Raising a lower bound with T1 and T2 operators, a few at a time: 8 electrons in 6 orbitals of the triplet [C]1COO1

The triplet C₂H₂O₂ (SMILES [C]1COO1, with its heavy atoms numbered from the left). Bond lengths in Å: C1–O4 1.38. We keep 8 electrons in 6 localized ROHF/6-31G* orbitals of the triplet, and freeze the other 22. Filled in the mean field: 1 = σ(C1–O4), 2 = sp(O4), 3 = p(O4). Half filled: 4 = sp(C1), 5 = p(C1). Empty: 6 = σ*(C1–O4).

Let a_p and b_p remove an up and a down electron from orbital p, and E_pq = a_p†a_q + b_p†b_q. Then H = Σ h_pq E_pq + ½ Σ (pq|rs) (E_pq E_rs − δ_qr E_ps) is defined by these rounded integrals, with h_pq = h_qp and (pq|rs) = (qp|rs) = (rs|pq). Any others are set to zero. That can drop small repulsion integrals, apart from their mean field, which we add to h. With that and the rounding, this H is only a model of the active space. Energies are in millihartree.
h11 = −5150, h22 = −4849, h33 = −4558, h44 = −3070, h55 = −3093, h66 = −3661, h12 = −329, h14 = 205, h16 = 517, h24 = 35, h26 = 100, h35 = 314, h46 = −299
(11|11) = 851, (11|22) = 575, (11|33) = 655, (11|44) = 437, (11|55) = 469, (11|66) = 695, (22|22) = 903, (22|33) = 707, (22|44) = 286, (22|55) = 326, (22|66) = 504, (33|33) = 740, (33|44) = 328, (33|55) = 378, (33|66) = 548, (44|44) = 615, (44|55) = 507, (44|66) = 490, (55|55) = 546, (55|66) = 504, (66|66) = 657
(12|12) = 24, (13|13) = 66, (14|14) = 26, (15|15) = 18, (16|16) = 167, (23|23) = 101, (24|24) = 4, (25|25) = 14, (26|26) = 37, (34|34) = 4, (35|35) = 54, (36|36) = 26, (45|45) = 53, (46|46) = 44, (56|56) = 31
(11|12) = 31, (11|14) = −56, (11|16) = −88, (11|24) = −11, (11|26) = −54, (11|35) = −40, (11|46) = 66, (22|12) = 7, (22|14) = −52, (22|16) = −161, (22|24) = −5, (22|26) = 48, (22|35) = −128, (22|46) = 64, (33|12) = 31, (33|14) = −54, (33|16) = −147, (33|24) = −7, (33|26) = −7, (33|35) = −111, (33|46) = 60, (44|12) = −2, (44|14) = 35, (44|16) = 79, (44|24) = −3, (44|26) = −38, (44|35) = 52, (44|46) = −22, (55|12) = −3, (55|14) = 13, (55|16) = 72, (55|24) = −2, (55|26) = −38, (55|35) = 52, (55|46) = −9, (66|12) = 10, (66|14) = −27, (66|16) = −12, (66|24) = −5, (66|26) = −45, (66|35) = −8, (66|46) = 27
(12|14) = −5, (12|16) = −25, (12|24) = −8, (12|26) = −21, (12|35) = −9, (12|46) = 9, (13|15) = 5, (13|23) = 46, (13|25) = −17, (13|34) = −7, (13|36) = −25, (13|45) = 14, (13|56) = 27, (14|16) = 43, (14|35) = 20, (14|46) = 2, (15|23) = −5, (15|25) = −2, (15|34) = 5, (15|36) = 13, (15|45) = 17, (15|56) = 18, (16|24) = 4, (16|26) = −14, (16|35) = 72, (16|46) = −30, (23|25) = −36, (23|34) = −5, (23|36) = −19, (23|45) = 5, (23|56) = 10, (24|26) = 7, (24|46) = −5, (25|36) = 4, (25|45) = −5, (25|56) = −8, (26|35) = −14, (34|36) = 7, (34|45) = 10, (35|46) = −18, (36|45) = 4, (36|56) = 2, (45|56) = 13

E₀ is the lowest energy of this finite-basis H for 8 electrons with total spin 1. ⟨H⟩ is linear in the moments γ_pq = ⟨E_pq⟩ and Γ(pq|rs) = ⟨E_pq E_rs⟩ − δ_qr γ_ps, the spin-free one- and two-electron reduced density matrices (RDMs). As H is real, we can take the state to be real, with γ_pq = γ_qp and Γ(pq|rs) = Γ(rs|pq) = Γ(qp|sr). Minimizing ⟨H⟩ over all values of the moments that meet a chosen set of necessary conditions is a semidefinite program, and gives a lower bound (the variational 2-RDM method, or bootstrap).

Our operators are the excitations E_pq, the triplet excitations M_pq = √6 b_p†a_q, the singlet pairs S_pq = b_q a_p + b_p a_q, the triplet pairs T_pq = √6 a_q a_p, the hole pairs S† and T†, and c_p = √2 a_p and c†. The square roots only clear fractions. Averaging a state over all directions of its spin leaves γ and Γ unchanged, so we always do so, for trial states too. Then γ and Γ determine the averages of our operators' products, through ⟨a_p†a_q⟩ = γ_pq/2, ⟨a_p†b_r†b_s a_q⟩ = [2Γ(pq|rs) + Γ(ps|rq)]/6 and ⟨a_p†a_r†a_s a_q⟩ = [Γ(pq|rs) − Γ(ps|rq)]/6, and the same with a and b exchanged.

The N-representability conditions that we impose are:
- Sum rules, two for the number of electrons and one for the total spin: Σ γ_pp = 8, Σ_r Γ(pq|rr) = 7γ_pq and Σ Γ(pq|qp) = −20.
- The square O†O has ⟨O†O⟩ ≥ 0 for every real combination O of the operators in a chosen basis, so that their moment matrix ⟨A†B⟩ is positive semidefinite. It has a block for each type of operator, and the constant 1 counts as type E. Complete blocks give the P (S, T), Q (S†, T†) and G (E, M) conditions.

For a cubic operator O, the three-body terms cancel in the anticommutator {O†, O} = O†O + OO†, which we take as its square. So ⟨{O†, O}⟩ ≥ 0 is one more condition on the same moments (Erdahl). Cubic operators in the basis get blocks of their own, with entries ⟨{A†, B}⟩. The blocks Ec and Ma hold the products E_pq c_r (spin 1/2) and M_pq a_r (spin 3/2), and if complete they give the T2 condition. Sc and Ta hold S_pq c_r (spin 1/2) and T_pq a_r (spin 3/2), and give T1. Not all are independent, as S_pq c_r + S_qr c_p + S_rp c_q = 0. As in the T2′ condition, block Ec can also take linear operators L′ and L″, through ⟨(O + L′)†(O + L′) + (O + L″)(O + L″)†⟩ ≥ 0. We still write this as ⟨{O†, O}⟩, counting L′ and L″ among O's terms and marking them, as in c1′ and c1″.

This H is small enough to diagonalize, so we do that first. To make a trial state, we take the main kets of the exact lowest state, and optimize and round their amplitudes. This trial state, which we don't normalize, gives an upper bound. In its kets, pq creates the singlet pair a_p†b_q† + a_q†b_p†, pp creates a_p†b_p†, and a lone p creates a_p†.
ψ = 1000|11 22 33 4 5⟩ − 77|22 33 66 4 5⟩ − 35|16 22 55 3 4⟩ + 29|11 22 55 3 4⟩ − 25|22 33 44 5 6⟩ − 22|15 22 33 4 6⟩ + 21|11 22 55 3 6⟩ − 19|12 33 66 4 5⟩ − 18|22 33 66 1 5⟩ − 17|11 33 66 4 5⟩ + 16|11 26 55 3 4⟩ − 15|11 22 66 4 5⟩ + 15|11 25 33 4 6⟩ − 12|22 44 55 1 3⟩ − 10|13 22 55 4 6⟩ + 9|11 22 33 5 6⟩ + 8|22 33 46 1 5⟩ + 8|22 55 66 3 4⟩ − 7|11 33 46 2 5⟩ − 6|11 22 44 5 6⟩ − 5|11 22 66 3 4⟩ − 4|11 33 44 5 6⟩ − 4|12 33 44 5 6⟩ + 3|11 44 55 2 3⟩ + 3|11 55 66 3 4⟩ + 3|12 55 66 3 4⟩ − 3|22 44 55 3 6⟩ − 3|22 55 66 1 3⟩
Its energy is U ≈ −20658.479, and its correlation energy, counted from its first ket, is 23. The orbitals hold 1.98, 2.00, 1.99, 1.00, 1.01 and 0.02 electrons. By the gap we mean U minus the lower bound, and by a gain or loss a rise or fall of the lower bound. We also use E₀ to judge our progress and decide when to stop.

We start with every linear and quadratic operator in the basis. The bound is then −20661.95.

At each step we look for single operators or small groups that would rule out the current minimizer, and shortlist them, mainly by cheap estimates that use ψ. We try each candidate by solving again, and keep the one that raises the bound most per operator. Those that we show or work through are picked afterwards: the winner, and a sample that favours large gains and violations. Choices are made before rounding, and ties or very near ties are broken arbitrarily. Gains, losses and computed bounds follow from the rounded gaps, so a very small gain or loss shows as zero. Moments, matrix entries, weights and other diagnostics are each rounded from unrounded values, so they can disagree in the last digits, or show as zero when small. Numbers are computed in floating point unless they are called proved. Proved bounds are rounded outwards, and the windows between them come from the printed numbers, as do percentages. By the minimizer we mean the optimal moments, taken near their analytic centre if they aren't unique.

The dual solution is a certificate: it writes ⟨H⟩ as the bound plus nonnegative terms, such as weighted squares. A term's slack is its value in ψ, so the slacks add up to the gap and show where the bound, or ψ, falls short. In a tight certificate, an operator's square can therefore have a large weight only if the operator nearly annihilates ψ. A certificate's split into squares isn't unique, so squares that we quote in different places can come from different splits. If a square averages to −v at the minimizer, forcing it up to zero should raise the bound by about kv²/2, where k is its stiffness. A new operator often gains more than that, since it allows other squares too. One extra solve gives the stiffness of every square: 1/k = gᵀ(∇²Φ)⁻¹g, where g is the gradient of that average with respect to the independent moments, and Φ = −μ Σ log det is the interior-point solver's barrier, summed over the blocks and scalar inequalities, at the central path's point with μ = gap/200.

Step 1. The gap is 3.47. We try 17 candidates, and show 7.
Slack in each block or other part of the certificate, leaving out any that rounds to zero: E 1.60, M 0.74, S 0.28, S† 0.54, T† 0.31.
Terms with most slack, taking at most one from each block: the square of M16 − 0.64 M66 − 0.58 M11 − 0.4 M21 + … with weight 73 has 0.5; the square of E23 + 0.98 E15 + 0.92 E56 + 0.83 E31 + … with weight 33 has 0.5; the square of S26† − 0.85 S14† + 0.61 S16† + 0.59 S44† + … with weight 21 has 0.31.
(a) The minimizer has γ44 = 1.010 (1.000 in ψ) and Γ(46|64) = −0.021 (−0.011 in ψ; coefficient 44 in ⟨H⟩, counting every term with this moment). For A = S46c1,
⟨{A†, A}⟩ = 4 − 2γ11 − 2γ44 − 2γ66 + Γ(11|44) + Γ(11|66) + 2Γ(44|66) + 2Γ(46|64) = −0.009
So O = A has ⟨{O†, O}⟩ = −0.0090, against 0.0057 in ψ.
Adding S46c1 would give the enlarged matrix the lowest eigenvalue −0.0093, whose eigenvector's square has stiffness 2700, which suggests a gain of 0.12. It gains 0.09.
(b) The minimizer has Γ(46|64) = −0.0209 (−0.011 in ψ; coefficient 44 in ⟨H⟩), Γ(66|66) = 0.0249 (0.015 in ψ), γ66 = 0.0272 and Γ(44|66) = 0.027. For O = E64c6 + 0.5 E66c4,
⟨{O†, O}⟩ = [2γ66 + Γ(44|66) + 2Γ(46|64) − Γ(66|66)] + 0.25[2γ66 + 2Γ(66|66)] − [γ66 + Γ(66|66)] = 0.0147 + 0.0261 − 0.0521 = −0.0113, against 0.0084 in ψ.
Adding E64c6 and E66c4 would give eigenvalue −0.0092 and stiffness 4200, so we expect 0.18. They gain 0.15, though neither helps alone.
(c) The minimizer has γ44 = 1.010 (1.000 in ψ) and Γ(14|41) = −1.004 (−0.989 in ψ; coefficient 26 in ⟨H⟩). For A = S46c1, B = S14c6 and C = S11c4,
⟨{A†, A}⟩ = 4 − 2γ11 − 2γ44 − 2γ66 + Γ(11|44) + Γ(11|66) + 2Γ(44|66) + 2Γ(46|64) = −0.009
⟨{A†, B}⟩ = −2 + γ11 + γ44 + γ66 − Γ(11|44) − Γ(14|41) + Γ(16|61) − Γ(44|66) − Γ(46|64) = 0.014, ⟨{B†, B}⟩ = 4 − 2γ11 − 2γ44 − 2γ66 + 2Γ(11|44) + Γ(11|66) + 2Γ(14|41) + Γ(44|66) = −0.006
⟨{A†, C}⟩ = 2γ16 − 2Γ(11|16) − 2Γ(14|46) − 2Γ(16|44) = 0.09, ⟨{B†, C}⟩ = 2γ16 − 2Γ(11|16) + 2Γ(14|46) = −0.10, ⟨{C†, C}⟩ = 8 − 8γ11 − 4γ44 + 4Γ(11|11) + 4Γ(11|44) = 4.01
So O = A − 0.9B − 0.05C has ⟨{O†, O}⟩ = −0.047, against 0.012 in ψ.
Adding S11c4, S14c6 and S46c1 would give eigenvalue −0.027 and stiffness 1600, so we expect 0.58. They gain 0.39, and separately they gain 0.00, 0.07 and 0.09.
Gains from other candidates: E46c1 → 0.01; E54c6 → 0.00; S14c6 and S46c1 → 0.25; S14c6, S46c1 and S66c4 → 0.39.
We keep S11c4, S14c6 and S46c1. The new certificate has S11c4 in the square of S46c1 − 0.92 S14c6 − 0.05 S11c4, with weight 13.

Step 2. The gap is 3.08. We try 30 candidates, and show 9.
(a) The minimizer has γ44 = 1.006 (1.000 in ψ) and γ66 = 0.026 (0.022 in ψ). For A = S46c1, B = S14c6, C = S44c6 and D = S11c4,
⟨{A†, A}⟩ = 4 − 2γ11 − 2γ44 − 2γ66 + Γ(11|44) + Γ(11|66) + 2Γ(44|66) + 2Γ(46|64) = 0.006
⟨{A†, B}⟩ = −2 + γ11 + γ44 + γ66 − Γ(11|44) − Γ(14|41) + Γ(16|61) − Γ(44|66) − Γ(46|64) = 0.0013, ⟨{B†, B}⟩ = 4 − 2γ11 − 2γ44 − 2γ66 + 2Γ(11|44) + Γ(11|66) + 2Γ(14|41) + Γ(44|66) = 0.007
⟨{A†, C}⟩ = 2γ14 − 2Γ(14|44) + 2Γ(16|64) = −0.0077, ⟨{B†, C}⟩ = −4γ14 + 4Γ(14|44) + 2Γ(14|66) = 0.0036, ⟨{C†, C}⟩ = 8 − 8γ44 − 4γ66 + 4Γ(44|44) + 4Γ(44|66) = 0.018
⟨{A†, D}⟩ = 2γ16 − 2Γ(11|16) − 2Γ(14|46) − 2Γ(16|44) = 0.094, ⟨{B†, D}⟩ = 2γ16 − 2Γ(11|16) + 2Γ(14|46) = −0.110, ⟨{C†, D}⟩ = −4Γ(14|16) = 0.11, ⟨{D†, D}⟩ = 8 − 8γ11 − 4γ44 + 4Γ(11|11) + 4Γ(11|44) = 3.98
So O = A − 0.8B + 0.7C − 0.07D has ⟨{O†, O}⟩ = −0.014, against 0.014 in ψ.
Adding S44c6 would give eigenvalue −0.0068 and stiffness 3100, so we expect 0.07. It gains 0.12.
(b) The minimizer has γ44 = 1.006 (1.000 in ψ) and Γ(46|46) = −0.007 (0.000 in ψ; coefficient 44 in ⟨H⟩). For A = S44c1, B = S46c1 and C = S66c1,
⟨{A†, A}⟩ = 8 − 4γ11 − 8γ44 + 4Γ(11|44) + 4Γ(44|44) = 0.028
⟨{A†, B}⟩ = −4γ46 + 2Γ(11|46) + 4Γ(44|46) = 0.012, ⟨{B†, B}⟩ = 4 − 2γ11 − 2γ44 − 2γ66 + Γ(11|44) + Γ(11|66) + 2Γ(44|66) + 2Γ(46|64) = 0.006
⟨{A†, C}⟩ = 4Γ(46|46) = −0.027, ⟨{B†, C}⟩ = −4γ46 + 2Γ(11|46) + 4Γ(46|66) = 0.000, ⟨{C†, C}⟩ = 8 − 4γ11 − 8γ66 + 4Γ(11|66) + 4Γ(66|66) = 0.025
So O = A − B + 0.9C has ⟨{O†, O}⟩ = −0.018, against 0.012 in ψ.
Adding S44c1 and S66c1 would give eigenvalue −0.012 and stiffness 1500, so we expect 0.11. They gain 0.12, and separately they gain 0.04 and 0.01.
Gains from other candidates: S12c4 → 0.02; S24c6 → 0.05; S26c1 → 0.01; S46c2 → 0.07; S55c1 → 0.02; S66c1 → 0.01; S66c4 → 0.08.
We keep S44c6, which takes three electrons from sp(C1) and σ*(C1–O4). The new certificate has S44c6 in the square of S46c1 − 0.72 S14c6 + 0.45 S44c6 − 0.06 S11c4, with weight 17, and its cross terms with S44c6 supply 73 of the coefficient 410 of γ14 in ⟨H⟩.

Step 3. The gap is 2.960. We try 30 candidates, and show 11.
(a) The minimizer has γ44 = 1.005 (1.000 in ψ) and γ66 = 0.026 (0.022 in ψ). For A = S14c6, B = S46c1, C = S11c4 and D = S66c4,
⟨{A†, A}⟩ = 4 − 2γ11 − 2γ44 − 2γ66 + 2Γ(11|44) + Γ(11|66) + 2Γ(14|41) + Γ(44|66) = 0.0081
⟨{A†, B}⟩ = −2 + γ11 + γ44 + γ66 − Γ(11|44) − Γ(14|41) + Γ(16|61) − Γ(44|66) − Γ(46|64) = 0.00010, ⟨{B†, B}⟩ = 4 − 2γ11 − 2γ44 − 2γ66 + Γ(11|44) + Γ(11|66) + 2Γ(44|66) + 2Γ(46|64) = 0.0072
⟨{A†, C}⟩ = 2γ16 − 2Γ(11|16) + 2Γ(14|46) = −0.108, ⟨{B†, C}⟩ = 2γ16 − 2Γ(11|16) − 2Γ(14|46) − 2Γ(16|44) = 0.091, ⟨{C†, C}⟩ = 8 − 8γ11 − 4γ44 + 4Γ(11|11) + 4Γ(11|44) = 3.98
⟨{A†, D}⟩ = 2γ16 − 2Γ(14|46) − 2Γ(16|44) − 2Γ(16|66) = 0.111, ⟨{B†, D}⟩ = 2γ16 + 2Γ(14|46) − 2Γ(16|66) = −0.088, ⟨{C†, D}⟩ = 4Γ(16|16) = −0.63, ⟨{D†, D}⟩ = 8 − 4γ44 − 8γ66 + 4Γ(44|66) + 4Γ(66|66) = 3.99
So O = A − 0.9B + 0.04C − 0.04D has ⟨{O†, O}⟩ = −0.0019, against 0.012 in ψ.
Adding S66c4 would give eigenvalue −0.0039 and stiffness 13000, so we expect 0.10. It gains 0.093.
(b) The minimizer has Γ(55|55) = 0.003 (0.011 in ψ) and γ66 = 0.026 (0.022 in ψ). For A = S55c6 and B = S35c1,
⟨{A†, A}⟩ = 8 − 8γ55 − 4γ66 + 4Γ(55|55) + 4Γ(55|66) = −0.002
⟨{A†, B}⟩ = 2Γ(16|35) = −0.17, ⟨{B†, B}⟩ = 4 − 2γ11 − 2γ33 − 2γ55 + Γ(11|33) + Γ(11|55) + 2Γ(33|55) + 2Γ(35|53) = 1.98
So O = A + 0.1B has ⟨{O†, O}⟩ = −0.016, against 0.0061 in ψ.
Adding S35c1 and S55c6 would give eigenvalue −0.017 and stiffness 370, so we expect 0.053. They gain 0.048, and separately they gain 0.001 and 0.002.
Gains from other candidates: E15c5 → 0.004; S11c6 → 0.003; S24c1 → 0.024; S44c1 → 0.032; S44c1 and S66c1 → 0.114; S46c2 → 0.086; S55c1 → 0.028; S55c4 → 0.031; S66c1 → 0.006.
We keep S66c4, which takes three electrons from sp(C1) and σ*(C1–O4).

Step 4. The gap is 2.867. We try 30 candidates, and show 8.
The off-diagonal moments that lower the minimizer's energy most, relative to ψ, are Γ(22|35) = 0.060 (0.053 in ψ; coefficient −256 in ⟨H⟩), γ16 = 0.0078 (0.0093 in ψ; coefficient 1034 in ⟨H⟩) and Γ(16|16) = −0.158 (−0.151 in ψ; coefficient 167 in ⟨H⟩).
The minimizer has Γ(55|55) = 0.003 (0.011 in ψ). For A = E15c5,
⟨{A†, A}⟩ = γ11 − Γ(11|55) + Γ(55|55) = −0.0012
So O = A has ⟨{O†, O}⟩ = −0.0012, against 0.0037 in ψ.
Adding E15c5 would give eigenvalue −0.0012 and stiffness 7900, so we expect 0.006. It gains 0.007.
Other candidates:
add | lowest eigenvector of the enlarged matrix | eigenvalue −v | eigenvector's square in ψ | k | kv²/2 | gain
S12c4 | 0.7 S46c1 − 0.6 S14c6 + 0.3 S44c6 + 0.016 S12c4 + … | −0.00048 | 0.0046 | 54000 | 0.006 | 0.013
S35c1, S55c6 | S55c6 + 0.08 S35c1 − 0.06 S14c6 + 0.06 S46c1 + … | −0.018 | 0.0053 | 400 | 0.065 | 0.055
S44c1 | 0.8 S46c1 − 0.4 S14c6 − 0.4 S44c1 + 0.2 S44c6 + … | −0.0043 | 0.0033 | 1200 | 0.011 | 0.029
S44c1, S66c1 | 0.6 S44c1 − 0.5 S46c1 + 0.5 S66c1 + 0.3 S14c6 + … | −0.012 | 0.0030 | 1200 | 0.086 | 0.093
S45c3 | 0.8 S46c1 − 0.5 S14c6 + 0.3 S44c6 + 0.2 S45c3 + … | −0.00038 | 0.0046 | 45000 | 0.003 | 0.010
S46c2 | 0.7 S46c1 − 0.5 S14c6 − 0.3 S46c2 + 0.3 S44c6 + … | −0.0037 | 0.0033 | 29000 | 0.20 | 0.112
S55c6 | S55c6 − 0.2 S14c6 + 0.1 S46c1 + 0.07 S44c6 + … | −0.0037 | 0.017 | 410 | 0.003 | 0.003
We keep S46c2, which takes three electrons from sp(O4), sp(C1) and σ*(C1–O4). Since S46c2 takes an electron from the nearly empty σ*(C1–O4), and its adjoint puts an electron into the nearly full sp(O4), both nearly annihilate ψ, and its square averages to only 0.018 there. The new certificate has S46c2 in the square of S46c1 − 0.77 S14c6 + 0.47 S44c6 − 0.45 S46c2 + …, with weight 17.

Step 5. The gap is 2.755. We try 30 candidates, and show 11.
(a) The minimizer has Γ(55|55) = 0.003 (0.011 in ψ) and γ66 = 0.025 (0.022 in ψ). For A = S55c6, B = S35c1 and C = S35c4,
⟨{A†, A}⟩ = 8 − 8γ55 − 4γ66 + 4Γ(55|55) + 4Γ(55|66) = −0.005
⟨{A†, B}⟩ = 2Γ(16|35) = −0.17, ⟨{B†, B}⟩ = 4 − 2γ11 − 2γ33 − 2γ55 + Γ(11|33) + Γ(11|55) + 2Γ(33|55) + 2Γ(35|53) = 1.98
⟨{A†, C}⟩ = 2Γ(35|46) = 0.07, ⟨{B†, C}⟩ = −2γ14 + Γ(14|33) + Γ(14|55) = 0.00, ⟨{C†, C}⟩ = 4 − 2γ33 − 2γ44 − 2γ55 + Γ(33|44) + 2Γ(33|55) + 2Γ(35|53) + Γ(44|55) = 1.00
So O = A + 0.1B − 0.1C has ⟨{O†, O}⟩ = −0.023, against 0.0079 in ψ.
Adding S35c1, S35c4 and S55c6 would give eigenvalue −0.023 and stiffness 520, so we expect 0.14. They gain 0.109, and separately they gain 0.000, 0.000 and 0.010.
(b) The minimizer has γ44 = 1.005 (1.000 in ψ) and Γ(44|46) = 0.0053 (0.0027 in ψ; coefficient −44 in ⟨H⟩). For A = S46c1, B = S44c1 and C = S46c2,
⟨{A†, A}⟩ = 4 − 2γ11 − 2γ44 − 2γ66 + Γ(11|44) + Γ(11|66) + 2Γ(44|66) + 2Γ(46|64) = 0.0094
⟨{A†, B}⟩ = −4γ46 + 2Γ(11|46) + 4Γ(44|46) = 0.0146, ⟨{B†, B}⟩ = 8 − 4γ11 − 8γ44 + 4Γ(11|44) + 4Γ(44|44) = 0.0210
⟨{A†, C}⟩ = −2γ12 + Γ(12|44) + Γ(12|66) = 0.0065, ⟨{B†, C}⟩ = 2Γ(12|46) = 0.0009, ⟨{C†, C}⟩ = 4 − 2γ22 − 2γ44 − 2γ66 + Γ(22|44) + Γ(22|66) + 2Γ(44|66) + 2Γ(46|64) = 0.028
So O = A − 0.6B − 0.2C has ⟨{O†, O}⟩ = −0.0018, against 0.0034 in ψ.
Adding S44c1 would give eigenvalue −0.0052 and stiffness 1100, so we expect 0.015. It gains 0.038.
(c) The minimizer has Γ(55|55) = 0.003 (0.011 in ψ) and γ66 = 0.025 (0.022 in ψ). For A = S55c6 and B = S35c1,
⟨{A†, A}⟩ = 8 − 8γ55 − 4γ66 + 4Γ(55|55) + 4Γ(55|66) = −0.005
⟨{A†, B}⟩ = 2Γ(16|35) = −0.17, ⟨{B†, B}⟩ = 4 − 2γ11 − 2γ33 − 2γ55 + Γ(11|33) + Γ(11|55) + 2Γ(33|55) + 2Γ(35|53) = 1.98
So O = A + 0.1B has ⟨{O†, O}⟩ = −0.019, against 0.0061 in ψ.
Adding S35c1 and S55c6 would give eigenvalue −0.018 and stiffness 500, so we expect 0.081. They gain 0.078, and separately they gain 0.000 and 0.010.
Gains from other candidates: E51c1, E51c6, E56c1 and E56c6 → 0.382; M55a6, M61a6, M62a6 and M64a6 → 0.098; S12c4 → 0.024; S24c6 → 0.023; S26c4 → 0.023; S35c1, S35c2, S35c4 and S55c6 → 0.130; S55c1 → 0.030; S55c6 → 0.010.
We keep E51c1, E51c6, E56c1 and E56c6. The new certificate has E56c6 in the square of E51c6 − 0.96 E56c1 − 0.12 E51c1 + 0.12 E56c6, with weight 20, and its cross terms with E56c6 supply 8.9 of the coefficient 36 of Γ(15|56) in ⟨H⟩.

Step 6. The gap is 2.373. We try 30 candidates, and show 7.
Slack by part: E 0.82, M 0.37, S 0.08, S† 0.28, T† 0.41, Ec 0.29, Sc 0.12.
Terms with most slack: the square of E51c6 − 0.96 E56c1 − 0.12 E51c1 + 0.12 E56c6 with weight 20 has 0.29; the square of T16† − 0.27 T12† + 0.21 T14† + 0.15 T35† + … with weight 119 has 0.29.
add | eigenvector | −v | in ψ | k | kv²/2 | gain
E32c6 | 0.7 E51c6 − 0.6 E56c1 + 0.3 E32c6 − 0.08 E51c1 + … | −0.00091 | 0.0066 | 52000 | 0.022 | 0.030
E36c4 | 0.7 E51c6 − 0.7 E56c1 − 0.08 E51c1 + 0.016 E36c4 + … | −0.00054 | 0.0077 | 77000 | 0.011 | 0.019
E52c6 | 0.7 E51c6 − 0.7 E56c1 − 0.3 E52c6 + 0.09 E56c6 + … | −0.0025 | 0.0070 | 25000 | 0.078 | 0.080
E56c2 | 0.7 E56c1 − 0.6 E51c6 − 0.3 E56c2 − 0.09 E56c6 + … | −0.0032 | 0.0064 | 34000 | 0.17 | 0.119
S34c5, S35c1, S55c6 | S55c6 + 0.08 S35c1 + 0.07 S34c5 + 0.04 S14c6 + … | −0.025 | 0.0044 | 370 | 0.12 | 0.104
S35c1, S35c2, S55c6 | S55c6 + 0.08 S35c1 − 0.04 S35c2 + 0.03 S14c6 + … | −0.023 | 0.0034 | 370 | 0.10 | 0.087
S35c1, S55c6 | S55c6 + 0.08 S35c1 + 0.04 S14c6 + … | −0.020 | 0.0053 | 370 | 0.074 | 0.068
We keep E56c2, which takes two electrons from sp(O4) and σ*(C1–O4) and puts one into p(C1). Since E56c2 takes an electron from the nearly empty σ*(C1–O4), and its adjoint puts an electron into the nearly full sp(O4), both nearly annihilate ψ, and its square averages to only 0.017 there. The new certificate has E56c2 in the square of E51c6 − 0.92 E56c1 + 0.44 E56c2 + 0.13 E56c6 + …, with weight 21.

Step 7. The gap is 2.254. We try 31 candidates, and show 7.
Gains from some candidates: E54c1 → 0.095; E54c2 → 0.046; S24c6 → 0.035; S34c5, S35c1 and S55c6 → 0.091; S35c1 and S55c6 → 0.055; S45c3 → 0.014; S55c1 → 0.019.
A larger group can help where its members can't. So when progress is slow, we may also add many of a block's operators at once, and repeatedly drop those that the certificate needs least. Of the groups along the way that are small enough for one step (never over 14) and keep over 15% of the gain that the pruning starts with, we take the one that gains most per operator. Blocks that are hardly violated or lack fewer than four operators are left out. A dash means that the operators added gain too little to be worth pruning, or that pruning left no such group. In blocks Ec, Ma and Sc the pruning starts from only 64 of the missing operators.
block | lowest eigenvalue if complete | missing operators | gain from all | group left by pruning | its gain | per operator
Ec | −0.025 | 223 | 2.100 | E54c1, E55c6 | 0.095 | 0.048
Ma | −0.0075 | 90 | 0.569 | M11a4, M11a6, M14a6, M31a3, M35a6, M41a4, M51a3, M51a5, M53a6, M55a6, M61a2, M61a4, M61a6, M62a6 | 0.240 | 0.017
Sc | −0.030 | 84 | 1.236 | S11c6, S12c6, S22c1, S24c6, S33c1, S35c1, S44c1, S55c1, S55c6, S66c1, S66c2 | 0.365 | 0.033
We keep E54c1, which takes two electrons from σ(C1–O4) and sp(C1) and puts one into p(C1).

Step 8. The gap is 2.159. We try 44 candidates, and show 7.
Gains from some candidates: E32c6 → 0.031; E52c1 → 0.038; S24c1 → 0.011; S24c6 → 0.032; S35c1, S35c4 and S55c6 → 0.091; S35c1 and S55c6 → 0.052; S55c2 → 0.010.
We again add many operators at once and prune them. In blocks Ec, Ma and Sc the pruning starts from only 64 of the missing operators.
block | lowest eigenvalue if complete | missing operators | gain from all | group left by pruning | its gain | per operator
Ec | −0.024 | 222 | 2.005 | E14c1, E16c1, E41c6, E44c1, E44c6, E46c1, E53c1, E55c4, E55c6, E61c1, E64c4, c1′ | 0.206 | 0.017
Ma | −0.0080 | 90 | 0.594 | M11a4, M11a6, M14a6, M41a4, M41a6, M51a3, M51a5, M53a6, M55a6, M61a2, M61a4, M61a6, M62a6 | 0.224 | 0.017
Sc | −0.029 | 84 | 1.145 | S11c5, S11c6, S12c5, S12c6, S15c6, S24c6, S33c1, S34c1, S44c1, S56c1, S56c2, S66c1, S66c2, S66c5 | 0.262 | 0.019
We keep E52c1, which takes two electrons from σ(C1–O4) and sp(O4) and puts one into p(C1).

Step 9. The gap is 2.121. We try 47 candidates, and show 9.
add | eigenvector | −v | in ψ | k | kv²/2 | gain
E34c6 | 0.8 E54c1 − 0.4 E56c1 + 0.4 E51c6 − 0.05 E34c6 + … | −0.0034 | 0.0023 | 2100 | 0.012 | 0.027
E43c6, E54c6 | 0.6 E56c1 − 0.6 E51c6 + 0.4 E54c6 − 0.3 E43c6 + … | −0.0044 | 0.0062 | 2200 | 0.021 | 0.048
E45c1 | 0.7 E56c1 − 0.6 E51c6 + 0.4 E45c1 − 0.2 E56c2 + … | −0.0018 | 0.0062 | 5700 | 0.009 | 0.020
E51c2 | 0.7 E51c6 − 0.6 E56c1 + 0.3 E56c2 + 0.03 E51c2 + … | −0.0011 | 0.0050 | 130000 | 0.079 | 0.051
S35c1, S35c4, S55c6 | S55c6 + 0.08 S35c1 − 0.07 S35c4 + 0.06 S46c1 + … | −0.023 | 0.0047 | 410 | 0.11 | 0.093
S35c1, S55c6 | S55c6 + 0.08 S35c1 − 0.07 S14c6 + 0.07 S46c1 + … | −0.017 | 0.0052 | 410 | 0.059 | 0.055
S36c5, S55c6 | 0.9 S55c6 − 0.4 S36c5 − 0.08 S46c1 + 0.03 S46c2 + … | −0.0094 | 0.013 | 570 | 0.025 | 0.033
S55c2 | 0.7 S46c1 − 0.5 S14c6 − 0.4 S46c2 − 0.2 S55c2 + … | −0.00046 | 0.0038 | 43000 | 0.005 | 0.012
S55c4, S55c6 | 0.8 S55c6 − 0.5 S55c4 + 0.2 S44c6 + 0.2 S46c1 + … | −0.010 | 0.013 | 470 | 0.024 | 0.037
We keep E51c2, which takes two electrons from σ(C1–O4) and sp(O4) and puts one into p(C1).

Step 10. The gap is 2.070. We try 51 candidates, and show 6.
add | eigenvector | −v | in ψ | k | kv²/2 | gain
E54c6 | 0.6 E56c1 − 0.5 E51c6 + 0.4 E54c6 − 0.3 E56c2 + … | −0.0025 | 0.0045 | 4600 | 0.014 | 0.035
S24c6 | 0.7 S46c1 − 0.6 S14c6 + 0.3 S44c6 + 0.2 S24c6 + … | −0.0011 | 0.0028 | 33000 | 0.020 | 0.031
S35c1, S35c4, S55c6 | S55c6 + 0.08 S35c1 − 0.08 S35c4 + 0.07 S46c1 + … | −0.023 | 0.0048 | 410 | 0.11 | 0.097
S35c1, S55c6 | S55c6 − 0.09 S14c6 + 0.08 S46c1 + 0.08 S35c1 + … | −0.018 | 0.0052 | 410 | 0.066 | 0.057
S36c5, S55c6 | 0.9 S55c6 − 0.4 S36c5 − 0.07 S46c1 + 0.03 S46c2 + … | −0.0094 | 0.013 | 570 | 0.025 | 0.035
S55c1, S55c6 | 0.8 S55c6 + 0.4 S55c1 + 0.3 S46c1 − 0.2 S14c6 + … | −0.010 | 0.0086 | 650 | 0.033 | 0.058
We keep E54c6, which takes two electrons from sp(C1) and σ*(C1–O4) and puts one into p(C1).

Step 11. The gap is 2.035. We try 45 candidates, and show 8.
add | eigenvector | −v | in ψ | k | kv²/2 | gain
E31c1 | 0.7 E56c1 − 0.5 E51c6 − 0.3 E56c2 + 0.3 E31c1 + … | −0.0010 | 0.0040 | 55000 | 0.028 | 0.036
S13c5, S55c6 | S55c6 − 0.1 S14c6 + 0.1 S46c1 − 0.06 S13c5 + … | −0.0085 | 0.012 | 420 | 0.015 | 0.014
S24c6 | 0.7 S46c1 − 0.6 S14c6 + 0.3 S44c6 + 0.2 S24c6 + … | −0.0012 | 0.0029 | 28000 | 0.020 | 0.032
S26c4 | 0.6 S46c1 − 0.6 S14c6 − 0.4 S46c2 − 0.2 S26c4 + … | −0.0011 | 0.0025 | 42000 | 0.025 | 0.032
S35c1, S35c4, S55c6 | S55c6 + 0.08 S46c1 + 0.08 S35c1 − 0.07 S35c4 + … | −0.019 | 0.0047 | 420 | 0.076 | 0.067
S35c1, S55c6 | S55c6 + 0.1 S46c1 − 0.09 S14c6 + 0.08 S35c1 + … | −0.013 | 0.0052 | 410 | 0.035 | 0.032
S55c1 | 0.7 S46c1 − 0.5 S14c6 + 0.4 S55c1 − 0.3 S46c2 + … | −0.0035 | 0.0066 | 1400 | 0.009 | 0.021
S55c2, S55c4, S55c6 | 0.7 S55c6 − 0.5 S55c4 + 0.2 S44c6 + 0.2 S46c1 + … | −0.0092 | 0.012 | 550 | 0.023 | 0.035
We keep E31c1, which takes two electrons from σ(C1–O4) and puts one into p(O4).

In tables, O combines the new operators, and perhaps some already in the basis, so that its square has a negative average at the minimizer.

Steps 12 to 14, showing only what we keep:
step | gap | add | O | ⟨{O†, O}⟩ | in ψ | gain
12 | 1.999 | E52c6 | (no short one found with round coefficients and a sizeable violation) | – | – | 0.034
13 | 1.965 | S24c6 | S14c6 − 0.9 S46c1 − 0.4 S24c6 + 0.3 S46c2 − 0.04 S66c4 + 0.03 S11c4 | −0.00034 | 0.0063 | 0.029
14 | 1.936 | S12c4 | (no short one found with round coefficients and a sizeable violation) | – | – | 0.034

Step 15. The gap is 1.902. We try 47 candidates, and show 5.
Gains from some candidates: E45c1 → 0.024; S35c1, S35c4 and S55c6 → 0.056; S35c1 and S55c6 → 0.021; S44c1 → 0.004; S55c1, S55c4 and S55c6 → 0.078.
We again add many operators at once and prune them. In blocks Ec, Ma and Sc the pruning starts from only 64 of the missing operators.
block | lowest eigenvalue if complete | missing operators | gain from all | group left by pruning | its gain | per operator
Ec | −0.019 | 217 | 1.748 | E11c1, E14c1, E16c1, E41c6, E44c1, E44c6, E46c1, E53c1, E55c4, E55c6, E61c1, E64c4, E65c5, c6′ | 0.288 | 0.021
Ma | −0.0064 | 90 | 0.524 | M11a4, M11a6, M14a6, M31a3, M35a6, M41a4, M41a6, M51a3, M51a5, M53a6, M55a6, M61a2, M61a4, M61a6 | 0.232 | 0.017
Sc | −0.024 | 82 | 0.937 | S11c6, S12c6, S33c1, S44c1, S55c1, S55c4, S55c6, S66c1, S66c2 | 0.304 | 0.034
We keep S11c6, S12c6, S33c1, S44c1, S55c1, S55c4, S55c6, S66c1 and S66c2.

Step 16, showing only what we keep:
step | gap | add | O | ⟨{O†, O}⟩ | in ψ | gain
16 | 1.598 | S35c1, S35c6 | S55c6 + 0.3 S35c6 + 0.1 S35c1 | −0.0048 | 0.0051 | 0.106

At steps 1 and 16 we also tried adding many operators at once and pruning them, but got no better small group. With 30 operators added, the bound is −20659.971 and the gap is 1.492. We stop here to keep the program small.

To judge what completing one block would gain, we can add up kv²/2 over the negative eigenvectors that it would have at the last minimizer:
block | lowest eigenvalue | Σ kv²/2 | gain
Ec | −0.011 | 3.0 | 1.338
Ma | −0.0044 | 0.35 | 0.348
Sc | −0.0070 | 0.36 | 0.527
Ta | 0.0025 | 0 | 0.000
Completing every cubic block would leave a gap of 0.153.

Call an orbital full if it holds over 1.5 electrons in ψ, empty if under 0.5, and otherwise half-full. This is what the bound loses when a whole class of operators is taken out of the basis, leaving aside the constant and any linear operators:
block | takes electrons from | puts them into | operators | loss
Ec | full, full | full | 1 | 0.034
Ec | full, full | half-full | 3 | 0.401
Ec | empty, full | half-full | 4 | 0.635
Ec | full, half-full | half-full | 1 | 0.065
Ec | empty, half-full | half-full | 1 | 0.015
Ec | empty, empty | half-full | 1 | 0.355
Sc | full, full, half-full | – | 3 | 0.275
Sc | empty, full, full | – | 2 | 0.076
Sc | empty, full, half-full | – | 5 | 1.123
Sc | full, full, full | – | 1 | 0.061
Sc | full, half-full, half-full | – | 2 | 0.189
Sc | empty, half-full, half-full | – | 2 | 0.268
Sc | half-full, half-full, half-full | – | 1 | 0.010
Sc | empty, empty, full | – | 2 | 0.182
Sc | empty, empty, half-full | – | 1 | 0.132

The sum-of-squares certificate for the conditions that we chose, rounded to rational numbers and verified in exact arithmetic, proves E₀ ≥ −20659.971. These are some of its main squares:
weight | operator | slack
500 | E16 − 0.34 E22 − 0.31 E33 + 1.87 + … | 0.16
98 | M16 − 0.28 M21 − 0.2 M11 − 0.19 M66 + … | 0.13
28 | S46c1 + 0.46 S44c6 − 0.45 S14c6 − 0.35 S46c2 + … | 0.08
24 | E56c1 − 0.92 E51c6 − 0.32 E56c2 + 0.3 E31c1 + … | 0.19
15 | S66c1 + 0.62 S14c6 − 0.46 S11c6 + 0.42 S12c6 + … | 0.06
7.7 | S55c6 + 0.83 S35c6 − 0.56 S55c1 + 0.37 S14c6 + … | 0.06

With the trial state, we have proved −20659.971 ≤ E₀ ≤ −20658.478, a window of 1.493, or 6.5% of ψ's correlation energy. Our earlier diagonalization gave E₀ ≈ −20658.550, so the lower bound is off by 1.421 and the upper by 0.072.